Magnetization steps of spins 1 on a polyhedron of 18 triangles and 3 quadrilaterals

All 14 sites have spin s = 1. H = Σ J Sᵢ·Sⱼ over 33 bonds:
J = 1 on the path 1–2–…–14, 1–4, 1–6, 2–4, 2–6, 2–9, 2–10, 3–10, 3–12, 4–12, 4–14, 5–13, 6–8, 6–9, 7–13, 8–10, 8–11, 8–13, 10–12, 11–13, 12–14
Bound the lowest energy E(S) of each total spin. With M the total Sᶻ, which M are provably the ground state's in H − hM?

Bounds on E(S) are rounded outwards (lower ones down, upper ones up), and the largest ε is rounded up. Gaps, steps and percentages come from the printed numbers.

The polarized state has E(14) = 33×1 = 33. A magnon Σ uᵢS⁻ᵢ lowers this by ε if εuᵢ = Σⱼ J sⱼ(uᵢ − uⱼ). Here Σⱼ J sⱼ is 3 on {1,5,7,14}, 6 on {2,4,6,8,10,12,13} and 4 on {3,9,11}, which leads to ε(ε − 2)²(ε − 3)(ε − 7)³(ε² − 10ε + 23)²(ε³ − 18ε² + 97ε − 142) = 0. The largest ε is the top root of ε³ − 18ε² + 97ε − 142, just under 8.8649. With each spin split into 2s spins 1/2, magnons are bosons whose hard cores and SᶻSᶻ repulsion (J > 0) only raise the energy, so E(14 − k) ≥ 33 − 8.8649k, and ε is the saturation field.

For S = 6, split H − 3.3M into solvable pieces and their symmetry images, whose minima add up to a lower bound. S(A) sums the spins on the sites A, and a ⊗ b → c gives the sizes of two spins and of their sum. M′ is a piece's own M:
  0.1 S₂·S(3,9) − 0.3M′ is least at 1 ⊗ 2 → 2: 0.1×(−1) − 0.3×2 = −0.7; likewise S₈·S(9,11) and S₁₂·S(3,11)
  0.05 S₄·S(1,5) − 0.1M′ is least at 1 ⊗ 2 → 1: 0.05×(−3) − 0.1×1 = −0.25; likewise S₄·S(5,14), S₆·S(1,5), S₆·S(5,7), S₁₃·S(5,7) and S₁₃·S(5,14)
  0.05 S₄·S(1,3,5) − 0.15M′ is least at 1 ⊗ 3 → 2: 0.05×(−4) − 0.15×2 = −0.5 [6 images]
  0.1 S₄·S(1,3,14) − 0.3M′ is least at 1 ⊗ 3 → 2: 0.1×(−4) − 0.3×2 = −1; likewise S₆·S(1,7,9) and S₁₃·S(7,11,14)
  0.2 S₄·S(1,5,14) − 0.6M′ is least at 1 ⊗ 3 → 2: 0.2×(−4) − 0.6×2 = −2; likewise S₆·S(1,5,7) and S₁₃·S(5,7,14)
  0.1 S₄·S(1,2,5,12,14) is least at 1 ⊗ 5 → 4: 0.1×(−6) = −0.6; likewise S₆·S(1,2,5,7,8) and S₁₃·S(5,7,8,12,14)
  0.5 S₅·S(4,6,13) is least at 1 ⊗ 3 → 2: 0.5×(−4) = −2
  0.25 S(1,2,4)² − 0.5M′ is least at spin 0: 0.25×0 − 0.5×0 = 0; likewise S(1,2,6)², S(4,12,14)², S(6,7,8)², S(7,8,13)² and S(12,13,14)²
  0.2 S(2,3,4)² − 0.45M′ is least at spin 1: 0.2×2 − 0.45×1 = −0.05; likewise S(2,6,9)², S(3,4,12)², S(6,8,9)², S(8,11,13)² and S(11,12,13)²
  0.25 S(2,3,10)² − 0.55M′ is least at spin 1: 0.25×2 − 0.55×1 = −0.05; likewise S(2,9,10)², S(3,10,12)², S(8,9,10)², S(8,10,11)² and S(10,11,12)²
Bonds in several pieces get their full J: 2×0.5 = 1 on 1–2, 2–10, 3–10; 0.5 + 0.2 + 2×0.1 + 2×0.05 = 1 on 1–4; 0.5 + 0.4 + 0.1 = 1 on 2–3, 2–4; 2×0.4 + 0.1 + 2×0.05 = 1 on 3–4; 0.5 + 0.2 + 0.1 + 4×0.05 = 1 on 4–5 (and bonds equivalent by symmetry). The pieces' fields total 2×0.6 + 2×0.5 + 2×0.3 + 2×0.15 + 2×0.1 = 3.3 on 1, 7, 14; 2×0.55 + 2×0.5 + 2×0.45 + 0.3 = 3.3 on 2, 8, 12; 2×0.55 + 2×0.45 + 3×0.3 + 2×0.15 = 3.2 on 3, 9, 11; 0.6 + 2×0.5 + 2×0.45 + 0.3 + 2×0.15 + 2×0.1 = 3.3 on 4, 6, 13; 3×0.6 + 6×0.15 + 6×0.1 = 3.3 on 5; 6×0.55 = 3.3 on 10. The field missing on single spins costs at most 3×0.1×1 = 0.3. Subtract the squares' s(s+1) terms, 25.2. The sum is −3×0.7 − 6×0.25 − 6×0.5 − 3×1 − 3×2 − 3×0.6 − 2 − 6×0.05 − 6×0.05 − 0.3 − 25.2 = −45.5, so at M = S, E(S) ≥ −45.5 + 3.3S.

A moment bound minimizes ⟨H⟩ requiring only ⟨O†O⟩ ≥ 0 for spin polynomials O of a given degree, and that S² acts as S(S+1) in the moments used. From degree 2 it also uses two facts about a sector's lowest state: ⟨[H, Sᵢ·Sⱼ×Sₖ]⟩ = 0, and ⟨[O, [H, O]]⟩ ≥ 0 for O = Σ c Sᵢ·Sⱼ. At S = 6 the sizes are 25 (<0.1 s) and 836 (2 s) moments. Certified bounds on E(S), with the pieces retuned for each S:
S | multiplets | magnons ≥ | pieces ≥ | degree 1 ≥ | degree 2 ≥ | trial ≤
13 | 13 | 24.135 | 24.000 | 1.582 | 23.969 | 24.136
12 | 91 | 15.270 | 15.000 | −6.030 | 15.690 | 15.938
11 | 441 | 6.405 | 6.000 | −12.974 | 8.142 | 8.444
10 | 1638 | −2.460 | −2.643 | −19.270 | 1.323 | 1.657
9 | 4914 | −11.325 | −9.000 | −24.940 | −4.781 | −4.437
8 | 12,285 | −20.190 | −15.000 | −30.001 | −10.189 | −9.867
7 | 26,091 | −29.055 | −21.000 | −32.951 | −14.929 | −14.676
6 | 47,619 | −37.920 | −25.689 | −35.159 | −18.997 | −18.889
5 | 75,075 | −46.785 | −28.862 | −36.631 | −21.473 | −21.095
4 | 102,102 | −55.649 | −31.875 | −37.356 | −23.173 | −22.715
3 | 118,482 | −64.514 | −34.800 | −37.310 | −24.121 | −23.604
2 | 113,841 | −73.379 | −35.000 | −36.454 | −24.302 | −23.761
1 | 83,097 | −82.244 | −35.000 | −34.726 | −23.714 | −23.165
0 | 30,537 | −91.109 | −35.000 | −31.789 | −22.436 | −21.807

Relative to the spectrum's width, about 33 + 23.761 = 56.761, the worst gaps to the trial energies are 122% for magnons (at S = 0), 23% for pieces (at S = 0), 40% for degree 1 (at S = 13) and 1.1% for degree 2 (at S = 0).

M = S is lowest wherever its trial energy − hS is below the lower bound − hS′ of every other spin S′. That proves these steps below saturation:
  M = 5 between h = −21.095 + 23.173 = 2.078 and −18.997 + 21.095 = 2.098
  M = 6 between h = −18.889 + 21.473 = 2.584 and −14.929 + 18.889 = 3.96
  M = 7 between h = −14.676 + 18.997 = 4.321 and −10.189 + 14.676 = 4.487
  M = 8 between h = −9.867 + 14.929 = 5.062 and −4.781 + 9.867 = 5.086
  M = 9 between h = −4.437 + 10.189 = 5.752 and 1.323 + 4.437 = 5.76
  M = 10 between h = 1.657 + 4.781 = 6.438 and 8.142 − 1.657 = 6.485
  M = 11 between h = 8.444 − 1.323 = 7.121 and 15.69 − 8.444 = 7.246
  M = 12 between h = 15.938 − 8.142 = 7.796 and 24.135 − 15.938 = 8.197
  M = 13 between h = 24.136 − 15.69 = 8.446 and 33 − 24.136 = 8.864
The widest of these, at 3/7 of the full M, spans 16% of the saturation field. With the upper and lower bounds swapped, the same test shows that S = 0 and 1 are never lowest at any h ≥ 0. The table leaves M = 2, 3 and 4 undecided.